Levels of a potential that changes its power in two dimensions, bounded by its classical partition function

In the continuum in two dimensions, H = −∇² + V(r) (ħ = 1, mass ½), with V(r) = 0.5r²/(1 + r). Bound the lowest level E for |m| = 0, 1, 2, 3, 4, 5 and 8, from integrals of the Boltzmann factor e^(−tV). Errors, in brackets, are relative to the kinetic energy.

Bounds are rounded outwards (lower ones down, upper ones up). Errors come from the printed numbers, unless stated otherwise.

Dividing out r^|m| makes each of these levels a ground state in D = 2 + 2|m| dimensions. There the classical partition function is Z = cJ/t^(D/2), with J = ∫r^(D−1) e^(−tV) dr and c = 2^(1−D)/Γ(D/2). Golden–Thompson gives e^(−tE) ≤ Z for every t (Symanzik's bound). One can instead bound the kinetic energy by the density's entropy (log-Sobolev), and then use Gibbs' variational principle. That raises the bound to E ≥ (D ln(e/2) − ln Z)/t, which is exact for an oscillator. For comparison, Hardy's inequality gives E ≥ min[V + 0.25(D − 2)²/r²]. From above, ψ = e^(−tV/2) has the energy ⟨V⟩ + 0.25t²⟨V′²⟩, where V′ = 0.5r(2 + r)/(1 + r)². Integrals are enclosed in interval arithmetic, and errors are measured from the middle of a validated node count's interval.

For m = 0, D = 2, c = 1/2 and 0.81686 < E < 0.81687, with a kinetic energy near 0.328.
- Symanzik, at t = 3.9: J ≈ 0.6676 and ln Z ≈ −2.458, so E ≥ 0.630 (57%).
- Log-Sobolev, at t = 3.1: J ≈ 0.937150, so tE is at least about 0.61371 + 1.88946, and E ≥ 0.8074 (2.9%). Numerically, Gibbs' step causes 80% of the unrounded error.
- The trial state, at t = 3: ⟨V⟩ ≈ 0.5017 and ⟨V′²⟩ ≈ 0.155747, so E ≤ 0.853 (11%).

The log-Sobolev bound in the other sectors:
|m| | c | t | J | ln Z | lower
1 | 1/8 | 3.6 | 1.8907 | −4.0044 | 1.453 (2.3%)
2 | 1/64 | 3.9 | 9.1941 | −6.0233 | 2.016 (1.8%)
3 | 1/768 | 4.2 | 68.480 | −8.1576 | 2.526 (1.5%)
4 | 1/12288 | 4.5 | 670.13 | −10.4293 | 2.999 (1.3%)
5 | 1/245760 | 4.8 | 7927.8 | −12.8457 | 3.443 (1.1%)
8 | 1/5284823040 | 5.4 | 6.3217×10⁷ | −19.6036 | 4.653 (0.78%)

The other two lower bounds, the trial state's upper bound, and the true level with its uncertified kinetic energy:
|m| | Hardy | Symanzik | trial state | E between | ⟨T⟩
1 | 0.880 (103%) | 1.143 (57%) | 1.513 (8.3%) | 1.4658 and 1.4659 | 0.569
2 | 1.530 (65%) | 1.594 (57%) | 2.080 (6.5%) | 2.0300 and 2.0301 | 0.771
3 | 2.091 (47%) | 2.004 (56%) | 2.591 (5.3%) | 2.5406 and 2.5407 | 0.951
4 | 2.59 (38%) | 2.38 (57%) | 3.063 (4.4%) | 3.0132 and 3.0133 | 1.12
5 | 3.06 (31%) | 2.74 (56%) | 3.506 (3.8%) | 3.4571 and 3.4572 | 1.27
8 | 4.33 (20%) | 3.72 (56%) | 4.712 (2.7%) | 4.6661 and 4.6662 | 1.68

Hardy beats Symanzik for |m| = 3, 4, 5 and 8, but never beats log-Sobolev here.